Two-mode Rabi model: seventh level of a sector

A doublet (σz = ±1, σ₊ = σ₋† = |↑⟩⟨↓|) couples to untruncated oscillators a and b. In units of a's quantum,
H = a†a + 1.25b†b + 2.5σz + 0.4(ab + a†b†)(σ₊ + σ₋).
Enclose the seventh-lowest eigenvalue E among the states that H connects to |0,0,↓⟩ (no quanta in a, none in b).

Bounds are rounded outwards (lower ones down, upper ones up). Gaps come from the printed numbers.

abσ₊ annihilates |0,0,↓⟩, and a†b†σ₊ and a†b†σ₋ alternately generate |0,0,↓⟩, |1,1,↑⟩, |2,2,↓⟩, |3,3,↑⟩, |4,4,↓⟩, …. In this chain d(n) = ⟨n|H|n⟩ and β(n) = ⟨n−1|H|n⟩², counting sites from 0.
|2j,2j,↓⟩: d(2j) = 2j + 1.25(2j) − 2.5 = 4.5j − 2.5, β(2j) = 0.16(2j)².
|2j+1,2j+1,↑⟩: d(2j+1) = (2j+1) + 1.25(2j+1) + 2.5 = 4.5j + 4.75, β(2j+1) = 0.16(2j+1)².
Thus d = −2.5, 4.75, 2, 9.25, 6.5, 13.75, 11, 18.25, … and β = 0, 0.16, 0.64, 1.44, 2.56, 4, 5.76, 7.84, ….

For any weight q > 0, a link can lower the energy by at most qψ(n)² + (β/q)ψ(n−1)², by a completed square. So H ≥ diag R, with R(n) = d(n) − q(n) − β(n+1)/q(n+1) and q(0) = 0. For the tail, q(2j) = 0.4(2j) and q(2j+1) = 0.64(2j+1) give
R(2j) = 4.5j − 2.5 − 0.4(2j) − 0.25(2j+1) = 3.2j − 2.75,
R(2j+1) = 4.5j + 4.75 − 0.64(2j+1) − 0.4(2j+2) = 2.42j + 3.31.
Beyond site 14, R(n) ≥ R(15) = 20.25 ≥ x = 12.459, so there the pivots of H − x, eliminated inwards by p(n) = d(n) − x − β(n+1)/p(n+1), are at least q(n). From q(15) = 9.6, rounding down:
p(14): 16.541 − 36/9.6 → 12.791
p(13): 19.291 − 31.36/12.791 → 16.839
p(12): 12.041 − 27.04/16.839 → 10.435
p(11): 14.791 − 23.04/10.435 → 12.583
p(10): 7.541 − 19.36/12.583 → 6.002
p(9): 10.291 − 16/6.002 → 7.625
p(8): 3.041 − 12.96/7.625 → 1.341
p(7): 5.791 − 10.24/1.341 → −1.846
p(6): −1.459 + 7.84/1.846 → 2.788
p(5): 1.291 − 5.76/2.788 → −0.775
p(4): −5.959 + 4/0.775 → −0.798
p(3): −3.209 + 2.56/0.798 → −0.001
p(2): −10.459 + 1.44/0.001 → 1429.541
p(1): −7.709 − 0.64/1429.541 → −7.71
p(0): −14.959 + 0.16/7.71 → −14.939
With six negative pivots, Sylvester's law of inertia allows at most six levels below x, so E ≥ 12.459.

Cutting the chain after site 14 can only raise each level (Ritz). At x = 12.461, rounding up:
p(14): 16.539 → 16.539
p(13): 19.289 − 31.36/16.539 → 17.393
p(12): 12.039 − 27.04/17.393 → 10.485
p(11): 14.789 − 23.04/10.485 → 12.592
p(10): 7.539 − 19.36/12.592 → 6.002
p(9): 10.289 − 16/6.002 → 7.624
p(8): 3.039 − 12.96/7.624 → 1.34
p(7): 5.789 − 10.24/1.34 → −1.852
p(6): −1.461 + 7.84/1.852 → 2.773
p(5): 1.289 − 5.76/2.773 → −0.788
p(4): −5.961 + 4/0.788 → −0.884
p(3): −3.211 + 2.56/0.884 → −0.315
p(2): −10.461 + 1.44/0.315 → −5.889
p(1): −7.711 + 0.64/5.889 → −7.602
p(0): −14.961 + 0.16/7.602 → −14.939
Seven are negative, so E < 12.461.

Likewise, with more digits and enough sites to converge, for levels 1 to 8:
level | uncoupled | lower | upper
1 | −2.5 | −2.5225 | −2.5224
2 | 2 | 1.5964 | 1.5965
3 | 4.75 | 4.9433 | 4.9434
4 | 6.5 | 5.3758 | 5.3759
5 | 9.25 | 8.8957 | 8.8958
6 | 11 | 10.0961 | 10.0962
7 | 13.75 | 12.4597 | 12.4598
8 | 15.5 | 15.1914 | 15.1915
Levels 3 and 4 stay at least 0.432 apart.

Levels 6 to 8 have the mean spacing D ≈ 2.55. Each row is a separate certificate, whose pivots keep more digits than the worked ones.
last site kept | lower (pivots) | upper (chain cut there) | gap/D | time
6 | 10.05 (tail) | 15.50 | 2.1 | 4 ms
7 | 10.05 (tail) | 15.12 | 2.0 | 4 ms
9 | 12.24 | 12.76 | 0.20 | 4 ms
12 | 12.4566 | 12.4617 | 0.0020 | 4 ms
14 | 12.459667 | 12.459744 | 3.0e-5 | 5 ms
17 | 12.459715415 | 12.459715509 | 3.7e-8 | 5 ms
(tail): set by the least R further out.

The uncertified eigenvector's largest weights are 58% on |8,8,↓⟩, 13% on |9,9,↑⟩ and 10% on |7,7,↑⟩, with ⟨a†a⟩ ≈ 7.85, ⟨b†b⟩ ≈ 7.85 and ⟨σz⟩ ≈ −0.395.